Is there a complete gap above band 4 of a hexagonal lattice with plane group p31m?

An atom in the infinite continuum has H = −∇² + V with

V = −0.4 [cos x + cos y + cos(x − y)] + 0.5 [sin(2x − y) − sin(x − 2y) − sin(x + y)] − 0.4 [cos 2x + cos 2y + cos(2x − 2y)].

The coordinates are the phases bᵢ·r of the cell's reciprocal basis, so ∇² = ∂x² + ∂x∂y + ∂y², with energies in units of ħ²b₁²/2m. Reciprocal vectors G = (h, j) have integer entries, and |G|² = h² + hj + j². Bound Δ = min E₅(k) − max E₄(k), over the whole Brillouin zone of the primitive cell.

Bounds are rounded outwards (lower ones down, upper ones up), and squared distances are rounded up. Percentages and bounds on Δ come from the printed numbers, unless marked “before rounding” or “by slope”.

Term by term V ≥ −(0.4×3 + 0.5×3 + 0.4×3) = −3.9, and subdividing the cell proves V ≥ v = −2.41. Treated as separate oscillators (uncertified), the wells give Δ ≈ 1.6.

well at (in units of π) | per primitive cell | V | curvatures κ | quanta √(2κ) | lowest level
(0, 0) | 1 | −2.40 | 3.00, 3.00 | 2.45, 2.45 | 0.05
(0, 0.79) | 3 | −1.46 | 2.06, 3.42 | 2.03, 2.62 | 0.87

Symmetry and time reversal leave 1/12 of the zone, a triangle with corners Γ = (0, 0), M = (1/2, 0) and K = (1/3, 1/3), where |k|² ≤ 1/3. Plane waves up to a cutoff give upper bounds. On the rest H(k) ≥ d(G) = (|G| − |k|max)² − 2.41. If every d exceeds 1.5, subtracting Σ V|G⟩⟨G|V/(d − 1.5) over them (Schur) gives a lower matrix, whose levels below 1.5 are lower bounds at every k. Where a coarse search puts the edges, the two matrices give:

G² up to | waves | least d | E₄ at K | E₅ at (2/15, 2/15)
3 | 13 | (√4 − 0.577)² − 2.41 ≈ −0.4 | ≤ 0.923, no lower bound | ≤ 1.337, no lower bound
4 | 19 | (√7 − 0.577)² − 2.41 ≈ 1.9 | [0.178, 0.842] | [0.583, 1.258]
13 | 55 | (√16 − 0.577)² − 2.41 ≈ 9.3 | [0.77757, 0.77832] | [1.20978, 1.21043]
27 | 97 | (√28 − 0.577)² − 2.41 ≈ 19.8 | [0.777822, 0.777833] | [1.210078, 1.210081]

With 97 waves, the symmetry points and corners show that Δ ≤ 1.222 − 0.777 = 0.445:

k | levels for V = 0 | lower bands, roughly | E₄ | E₅
Γ | 0, 1 (×6) | −0.54, 0.43, 0.44 | [0.438, 0.439] | [1.221, 1.222]
M | 1/4 (×2), 3/4 (×2), 7/4 (×4) | −0.51, 0.17, 0.35 | [0.668, 0.669] | [1.362, 1.363]
K | 1/3 (×3), 4/3 (×3) | −0.50, 0.22, 0.22 | [0.777, 0.778] | [1.381, 1.382]

In between, use that H(k) − |k|² is affine in k. Cut the domain into six cells and freeze the four lowest states of each centre. Their top Ritz value is at least E₄ and convex in k, so the corners prove E₄ ≤ 0.826:

corners | top Ritz value there
Γ, M, (1/6, 1/6) | 0.558, 0.812, 0.672
(1/6, 1/6), (1/3, 1/12), (1/4, 1/4) | 0.664, 0.695, 0.751
(1/4, 1/4), (1/3, 1/12), K | 0.744, 0.709, 0.826
(1/3, 1/12), (5/12, 1/6), (1/3, 5/24) | 0.686, 0.737, 0.749
(1/3, 1/12), M, (5/12, 1/6) | 0.687, 0.680, 0.741
(1/3, 5/24), (5/12, 1/6), K | 0.748, 0.742, 0.808

For E₅, cut the domain afresh, and in each cell add to the lower matrix a large multiple of the projector on the centre's four lowest states. That has rank four, so the least eigenvalue μ is still at most E₅. For any point c, μ − |k − c|² is concave in k, so its least value at the corners bounds the whole cell. With rounded entries this gives E₅ ≥ 1.178:

corners | μ there | c | squared distance to c | least difference
Γ, (1/8, 0), (1/12, 1/12) | 1.204, 1.208, 1.204 | (0.04, 0.04) | 0.005, 0.006, 0.006 | 1.198
(1/12, 1/12), (1/4, 0), (1/6, 1/6) | 1.198, 1.211, 1.210 | (0.11, 0.09) | 0.001, 0.016, 0.014 | 1.195
(1/8, 0), (1/4, 0), (1/12, 1/12) | 1.208, 1.212, 1.199 | (0.11, 0.07) | 0.005, 0.015, 0.001 | 1.197
(1/6, 1/6), M, K | 1.178, 1.322, 1.304 | (1/6, 1/6) | 0, 0.084, 0.084 | 1.178
(1/4, 0), (1/3, 1/12), (1/6, 1/6) | 1.216, 1.276, 1.197 | (0.17, 0.16) | 0.020, 0.021, 0.001 | 1.196
(1/4, 0), M, (1/3, 1/12) | 1.201, 1.354, 1.283 | (1/4, 0) | 0, 0.063, 0.021 | 1.201

Conversely, E₄ ≥ 0.777822 at K and E₅ ≤ 1.207987 at about (0.108, 0.108), found by the bisection below, so Δ ≤ 0.430165. The slack is the distance to that, as a share of its size. Now bisect the worst cell repeatedly, each half keeping its parent's bound if that is better. Here the corner values and distances aren't rounded. For comparison, the last column uses only that √(E + 2.41) has slope at most 1 in k, with at least as many cells.

cells | max E₄ ≤ | min E₅ ≥ | Δ ≥ | slack | time | Δ ≥, by slope
1 + 1 | 0.915 | 1.014 | 0.099 | 77% | 14 ms | −1.962
6 + 6 | 0.826 | 1.178 | 0.352 | 18% | 0.1 s | −0.603
24 + 24 | 0.7780 | 1.2051 | 0.4271 | 0.71% | 0.4 s | −0.018
100 + 100 | 0.777833 | 1.207983 | 0.430150 | 0.0035% | 1.7 s | 0.263

So 0.430150 ≤ Δ ≤ 0.430165, and the gap is complete. Before rounding, the cutoff's uncertainty in the two levels behind the upper bound makes up 95% of this interval. Discarding the cells whose bounds rule them out puts the maximum within 0.0046 of K and the minimum within 0.007 of (0.108, 0.108), up to symmetry, so the gap is indirect. The symmetry points and corners alone overestimate Δ by at least 1.221 − 0.778 − 0.4302 = 0.0128. The oscillator estimate is about 3.7 times the gap.

The same proof at other depths gives:

V scaled by | max E₄ | min E₅ | Δ
0.25 | [1.225, 1.226] | [1.068, 1.071] | [−0.158, −0.154]
0.5 | [1.097, 1.098] | [1.137, 1.140] | [0.039, 0.043]
0.75 | [0.947, 0.948] | [1.187, 1.189] | [0.239, 0.242]
1 | [0.777822, 0.777833] | [1.207983, 1.207987] | [0.430150, 0.430165]

The gap opens between 0.25 and 0.5 times this depth.